Consistent marginals for a spin-½ chain with XZ, YY and X terms

Each site n ∈ ℤ has a spin ½, with Pauli matrices Xₙ, Yₙ, Zₙ, and

H = Σₙ [−XₙZₙ₊₁ − 0.5 YₙYₙ₊₁ − 1.5 Xₙ].

Bound the ground-state energy per site, e, by requiring a cluster's density matrix to look translation invariant.

Gaps and percentages come from the printed, rounded numbers, unless stated otherwise.

On sites 1…4, sharing each term equally among its copies gives

K = −(1/3) (X₁Z₂ + X₂Z₃ + X₃Z₄) − (1/6) (Y₁Y₂ + Y₂Y₃ + Y₃Y₄) − (3/8) (X₁ + X₂ + X₃ + X₄),

whose translates add up to H. The lowest of the 16 levels of K is −1.939005. So e ≥ −1.9391 (bounds are verified and rounded outwards). Averaged over translations, the true state has the same reduced density matrix (marginal) on sites 1, 2, 3 and on 2, 3, 4, and minimizing ⟨K⟩ under that condition raises the bound to −1.8584. To see what matters, each row below requires one more operator to have the same mean on all its copies in the cluster. Each was picked for its gain and simplicity, from up to 13 tried at that step.

operator | copies' means in the previous optimal density matrix | e ≥ | part of the full gain so far | lost if only this row is dropped (from unrounded values)
Xₙ | 0.96, 0.72, 0.76, 0.78 | −1.8956 | 54% | 9%
XₙZₙ₊₁ | 0.54, 0.49, 0.59 | −1.8783 | 75% | 10%
Zₙ | 0.44, 0.39, 0.50, 0.53 | −1.8607 | 97% | 16%
XₙXₙ₊₁ | 0.667, 0.661, 0.673 | −1.8584 | 100% | 3%

The multipliers of these conditions add terms that cancel between translates. Rounded, they give the certificate

K′ = −0.185 X₁Z₂ − 0.505 X₂Z₃ − 0.31 X₃Z₄ − 0.165 Y₁Y₂ − 0.17 Y₂Y₃ − 0.165 Y₃Y₄ − 0.005 X₁ − 0.405 X₂ − 0.775 X₃ − 0.315 X₄ + 0.03 Z₁ − 0.28 Z₂ − 0.045 Z₃ + 0.295 Z₄ + 0.065 X₁X₂ − 0.41 X₂X₃ + 0.345 X₃X₄.

The lowest of the 16 levels of K′ is −1.86101. So e ≥ −1.8611. The last row's −1.8584 uses the multipliers before rounding, in a separate certificate.

Matrix-product states of bond dimension χ give e ≤ −1.85647 (χ = 2) and −1.856669 (χ = 4 to 32). The best product state found has −1.742497, so the correlation energy is about 0.114172. The table's three lower bounds impose no condition, equal means for the terms of H, and equal marginals. The gap from the third to −1.856669 is given relative to the correlation energy.

cluster | states | no condition | terms of H | marginals | gap | time
1, 2 | 4 | −2.122 | −2.038 | −2.038 | 159% | 0.01 s
1, 2, 3 | 8 | −1.981 | −1.871 | −1.8659 | 8.1% | 0.01 s
1…4 | 16 | −1.9391 | −1.8639 | −1.8584 | 1.5% | 0.01 s
1…5 | 32 | −1.920 | −1.8611 | −1.85704 | 0.32% | 0.02 s
1…6 | 64 | −1.908 | −1.8598 | −1.856724 | 0.048% | 0.07 s
1…7 | 128 | −1.899 | −1.8590 | −1.856685 | 0.014% | 1 s

Hence −1.856685 ≤ e ≤ −1.856669. The lower bound comes from the marginals on sites 1…7, by a separate certificate that is not printed. On sites 1…7, operators outside H close 99% of the gap left at −1.8590.

uncertified mean | optimum on 4 spins | on 7 | trial state
XₙZₙ₊₁ | 0.493 | 0.492 | 0.492
YₙYₙ₊₁ | 0.258 | 0.249 | 0.249
Xₙ | 0.824 | 0.827 | 0.827
Zₙ | 0.436 | 0.435 | 0.435
XₙXₙ₊₁ | 0.670 | 0.672 | 0.673

The optimum has entropy under 0.01 bits on sites 1…4 but 0.21 on 1, 2, 3, a drop that no translation-invariant state can have. On 1…7 the drop is 0.21 bits.

With coefficient g on O = Xₙ, equal marginals within sites 1…6 and freshly optimized trial states with χ ≤ 16 give:

g | e ≥ | e ≤ | product state | gap | ⟨O⟩ at the optimum | in the trial state
−0.375 | −1.0539 | −1.0490 | −0.7807 | 1.8% | 0.527 | 0.557
−0.75 | −1.28429 | −1.28366 | −1.08578 | 0.32% | 0.681 | 0.684
−1.5 | −1.856724 | −1.856669 | −1.742497 | 0.048% | 0.827 | 0.827
−2.25 | −2.507146 | −2.507134 | −2.435704 | 0.017% | 0.899 | 0.899
−3 | −3.197328 | −3.197324 | −3.148801 | 0.0082% | 0.937 | 0.937